Cutting a 12-site piece of the triangular lattice into fragments: lower bounds in the Hubbard model

The sites, with one orbital each, lie on a triangular grid:

 1   2   3       4       5
   6   7   8   9  10  11
                12

The 17 nearest-neighbour bonds are 1–2–3, 6–7–8–9–10–11, 1–6, 2–6, 2–7, 3–7, 3–8, 4–9, 4–10, 5–11, 9–12 and 10–12. The Hamiltonian is H = −Σ tᵢⱼhᵢⱼ + U Σ nᵢ↑nᵢ↓, where hᵢⱼ = Σσ (c†ᵢσ cⱼσ + h.c.) hops along a bond. The hopping tᵢⱼ is 0.3 on 4–10 and 10–12, and 1 on the other bonds, with U = 2.

We bound E₀, the lowest energy of this finite lattice model with 11 electrons, using interacting pieces of at most five sites.

Bounds are rounded outwards (lower ones down, upper ones up, after a tiny safety margin that can shift even round values), unless marked “about”. Gaps and percentages come from the printed numbers.

From above, the best determinant found, with Sᶻ = 3/2, gives −10.737 and a Lanczos vector of spin 3/2 over 731,808 determinants gives E₀ ≤ −11.239, with a hopping energy of −14.3. For a lower bound, put xᵢ = nᵢ − 1 and qᵢ = xᵢ²/2. Since Σxᵢ = −1, the on-site terms equal 2Σqᵢ − 1, and any multiple μ(Σxᵢ + 1) can be subtracted. If H is cut into pieces, E₀ is at least the sum of their lowest eigenvalues, each taken over all electron numbers N and spins S (Anderson's bound).

Start with the bonds. Each term is shared equally among those of the 17 pieces that contain it. Here μ = −1.2, which leaves a constant of 0.2. Like pieces share a row.

piece | how many | N, S | energy ≥
−h₁₂ + q₁ + 0.5q₂ + 0.6x₁ + 0.3x₂ | 4 | 2, 0 | −1.6751
−h₁₆ + q₁ + (2/3)q₆ + 0.6x₁ + 0.4x₆ | 1 | 2, 0 | −1.6328
−h₂₃ + 0.5q₂ + (2/3)q₃ + 0.3x₂ + 0.4x₃ | 6 | 2, 0 | −1.7314
−h₂₇ + 0.5(q₂ + q₇) + 0.3(x₂ + x₇) | 2 | 2, 0 | −1.7656
−h₃₈ + (2/3)(q₃ + q₈) + 0.4(x₃ + x₈) | 1 | 2, 0 | −1.6943
−0.3h₄,₁₀ + q₄ + 0.5q₁₀ + 0.6x₄ + 0.3x₁₀ | 2 | 1, 1/2 | −0.3761
−h₅,₁₁ + 2q₅ + q₁₁ + 1.2x₅ + 0.6x₁₁ | 1 | 2, 0 | −1.4267

So E₀ ≥ 0.2 − 4×1.6751 − 1.6328 − 6×1.7314 − 2×1.7656 − 1.6943 − 2×0.3761 − 1.4267 = −25.9260. The pieces' ground states disagree: ⟨q₄⟩ is 0.208 in {4, 9} but 0.271 in {4, 10} (the symmetry-averaged trial state has 0.093). Moving a little of a term to the piece where it contributes the higher energy raises the sum.

The next table tunes the shares, then adds a free-electron piece that spans the whole graph (its minimum is −Σ|one-electron levels|), and then lets overlapping pieces trade terms Sᵢ·Sⱼ, xᵢxⱼ and longer hops that cancel in the sum. Each entry has its own tuned μ. A piece that lies inside a larger one is dropped.

pieces | how many | sites in each | equal | tuned | free piece | trades | gap/hopping energy | seconds
bonds | 17 | 2 | −25.93 | −25.29 | −14.22 | −14.22 | 21% | 1.7
stars (a site and its neighbours) | 6 | 3–5 | −13.24 | −12.10 | −12.06 | −11.81 | 4.0% | 5.7
connected triples | 25 | 3 | −18.50 | −15.71 | −13.11 | −12.92 | 12% | 6.2
connected sets of four | 33 | 4 | −16.99 | −12.75 | −12.39 | −12.20 | 6.7% | 20

For the stars, the three steps remove 57%, 2% and 12% of the equal shares' gap. Without the free piece, the tuned bonds and connected triples do worse than simply dropping U, which gives about −15.45.

Here is a whole certificate on the stars, with the shares from the column “free piece” rounded. Here μ = 0.13, which leaves a constant of −1.13. A piece's slack is its mean in the trial state less its bound.

piece | copies | N, S | energy ≥ | slack
−0.85h₁₂ − 0.84h₁₆ − 0.23h₂₃ − 0.69h₂₆ − 0.41h₂₇ − 0.14h₃₇ − 0.63h₆₇ + 2q₁ + 1.7q₂ + 0.05q₃ + 2.05q₆ + 0.29q₇ − 0.05x₁ − 0.15x₂ + 0.12x₃ − 0.13x₆ + 0.11x₇ | 1 | 4, 0 | −2.319 | 0.137
−0.51h₂₃ − 0.1h₂₆ − 0.36h₂₇ − 0.6h₃₇ − 0.71h₃₈ − 0.16h₆₇ − 0.73h₇₈ + 0.3q₂ + 1.95q₃ − 0.05q₆ + 1.71q₇ + 1.77q₈ + 0.12x₂ − 0.13x₃ + 0.06x₆ − 0.08x₇ − 0.18x₈ | 1 | 4, 0 | −1.843 | 0.218
0.02q₈ | 1 | 1, 1/2 | −0.001 | 0.005
−0.88(h₄₉ + h₉,₁₂) − 0.27(h₄,₁₀ + h₁₀,₁₂) − 0.74h₈₉ − 0.8h₉,₁₀ + 1.98(q₄ + q₁₂) + 0.21q₈ + 2q₉ + 0.57q₁₀ − 0.13(x₄ + x₁₂) + 0.18x₈ − 0.12x₉ − 0.02x₁₀ | 1 | 5, 3/2 | −2.447 | 0.197
−0.01(h₄₉ + h₉,₁₂) − 0.02(h₄,₁₀ + h₁₀,₁₂) − 0.05h₉,₁₀ − 0.06h₁₀,₁₁ + 0.02(q₄ + q₁₁ + q₁₂) + 0.37q₁₀ − 0.01x₉ + 0.01x₁₀ + 0.02x₁₁ | 1 | 5, 1/2 | −0.106 | 0.031
−0.97h₅,₁₁ − 0.89h₁₀,₁₁ + 2q₅ + 1.06q₁₀ + 1.98q₁₁ − 0.13x₅ − 0.11x₁₀ − 0.15x₁₁ | 1 | 3, 1/2 | −1.748 | 0.103
−0.15(h₁₂ + h₉,₁₀) − 0.16h₁₆ − 0.26(h₂₃ + h₃₇ + h₈₉) − 0.21(h₂₆ + h₆₇) − 0.23h₂₇ − 0.29h₃₈ − 0.11(h₄₉ + h₉,₁₂) − 0.01(h₄,₁₀ + h₁₀,₁₂) − 0.03h₅,₁₁ − 0.27h₇₈ − 0.05h₁₀,₁₁ − 0.08x₁ − 0.1x₂ − 0.12x₃ − 0.06x₆ − 0.16x₇ − 0.13x₈ − 0.01x₁₀ | 1 | free | −2.483 | 0.147

So E₀ ≥ −1.13 − 2.319 − 1.843 − 0.001 − 2.447 − 0.106 − 1.748 − 2.483 = −12.077. The slacks add up to 0.838, which is this certificate's gap, and 26% of that lies in the piece on {2, 3, 6, 7, 8}. The best entry in the table of all the cuts gives −11.81 ≤ E₀ ≤ −11.239.